A sum of squares for the cluster model in a field on an infinite chain with bonds up to third neighbours

Each site has a spin ½ with Pauli matrices X, Y, Z, and a string is a product of these. H is the sum of h over all shifts of the site numbers. Enclose the ground-state energy per site, e₀, for
  (a) h = −4Z₁Z₂Z₃X₄Z₅Z₆Z₇ − 3X₁
  (b) h = −2Z₁Z₂Z₃X₄Z₅Z₆Z₇ − X₁

Bounds are rounded outwards (lower ones down, upper ones up). Unless stated otherwise, percentages come from the rounded numbers as printed.

(a) Giving each term its own lowest eigenvalue, e₀ ≥ −7. The aim is to write the energy as a constant plus squares A†A, whose means cannot be negative. H is unchanged by shifts. Average the ground state over them, and write ≃ between operators that then have equal means. In A†A, two strings with real coefficients leave a cross term only if they commute, and a relative factor i reverses that. Take
  A₁ = Z₁Z₂Z₃X₄Y₅Z₆Z₇ − 2Z₁Z₂Z₃X₄Z₅Y₆Z₇ + 2Z₂Z₃Z₄X₅Y₆Z₇Z₈
    A₁² = 9 − 4X₅X₆ − 8Z₁Y₄Y₅Z₈ ≃ 9 − 4X₁X₂ − 8Z₁Y₄Y₅Z₈
  A₂ = 2 − 5Z₂Z₃Z₄X₅Z₆Z₇Z₈ + 2Z₁Y₄Y₅Z₈ + 2iY₂Z₃Z₄X₅Z₆Z₇Z₈ + iZ₂Y₃Z₄X₅Z₆Z₇Z₈
    A₂†A₂ = 38 − 20Z₂Z₃Z₄X₅Z₆Z₇Z₈ + 8Z₁Y₄Y₅Z₈ − 20Z₁Z₂Z₃X₄Z₅Z₆Z₇ − 20X₂ − 10X₃ + 4X₂X₃ ≃ 38 − 40Z₁Z₂Z₃X₄Z₅Z₆Z₇ + 8Z₁Y₄Y₅Z₈ − 30X₁ + 4X₁X₂
Let W = A₁² + A₂†A₂, and compare it with the energy term by term:
operator | coefficient in W | in 10h
Z₁Z₂Z₃X₄Z₅Z₆Z₇ | −40 | −40
X₁ | −30 | −30
X₁X₂ | −4 + 4 = 0 | 0
Z₁Y₄Y₅Z₈ | −8 + 8 = 0 | 0
1 | 9 + 38 = 47 | 0
So 10h ≃ W − 47. As ⟨W⟩ ≥ 0, e₀ ≥ −47/10 = −4.7.

For an upper bound, take the uniform mixture with Z₁Z₂Z₃X₄Z₅Z₆Z₇ = Z₂Z₃Z₄X₅Z₆Z₇Z₈ = 1, repeated every two sites. Only products of the fixed strings have nonzero means, so ⟨X₁⟩ = ⟨X₂⟩ = 0. The terms of h and of its shift by 1 give e₀ ≤ [−4 − 4]/2 = −4.

Hence −4.7 ≤ e₀ ≤ −4, a gap of 18% of the trial energy's depth below the spectrum's mean (at 0). A ring of 12 sites gives −4.248 (uncertified). Of the unrounded lower bound's slack in that ring, in shares rounded to add up, the squares in turn hold 25%, 75%.

(b) Term by term, e₀ ≥ −3. Average as before. Take
  A₁ = Y₁Z₂Z₃X₄Z₅Z₆Z₇ − 4Z₁Y₂Z₃X₄Z₅Z₆Z₇ + 4Y₂Z₃Z₄X₅Z₆Z₇Z₈
    A₁² = 33 − 8X₁X₂ − 32Z₁Y₄Y₅Z₈
  A₂ = 4 − 8Z₁Z₂Z₃X₄Z₅Z₆Z₇ − X₄ + 4Z₁Y₄Y₅Z₈ + 2iZ₁Z₂Z₃X₄Z₅Y₆Z₇ + 2iZ₁Z₂Z₃X₄Z₅Z₆Y₇ − 2iZ₂Z₃Y₄X₅Z₆Z₇Z₈
    A₂†A₂ = 109 − 64Z₁Z₂Z₃X₄Z₅Z₆Z₇ − 8X₄ + 32Z₁Y₄Y₅Z₈ − 68Z₂Z₃Z₄X₅Z₆Z₇Z₈ − 32X₆ − 32X₇ + 8X₆X₇ ≃ 109 − 132Z₁Z₂Z₃X₄Z₅Z₆Z₇ − 72X₁ + 32Z₁Y₄Y₅Z₈ + 8X₁X₂
Let W = A₁² + A₂†A₂:
operator | in W | in 72h
Z₁Z₂Z₃X₄Z₅Z₆Z₇ | −132 | −144
X₁ | −72 | −72
X₁X₂ | −8 + 8 = 0 | 0
Z₁Y₄Y₅Z₈ | −32 + 32 = 0 | 0
1 | 33 + 109 = 142 | 0
So 72h ≃ W − 142 − 12Z₁Z₂Z₃X₄Z₅Z₆Z₇. As ⟨W⟩ ≥ 0 and no string's mean exceeds 1 in size, e₀ ≥ (−142 − 12)/72 = −77/36 ≥ −2.1389.

For an upper bound, take the uniform mixture with Z₁Z₂Z₃X₄Z₅Z₆Z₇ = Z₂Z₃Z₄X₅Z₆Z₇Z₈ = 1, repeated every two sites. Then ⟨X₁⟩ = ⟨X₂⟩ = 0. The terms of h and of its shift by 1 give e₀ ≤ [−2 − 2]/2 = −2.

Hence −2.1389 ≤ e₀ ≤ −2, a gap of 6.9% of the trial energy's depth below the spectrum's mean (at 0). A ring of 12 sites gives −2.047. The squares hold 21%, 74%, and the leftover terms 5%.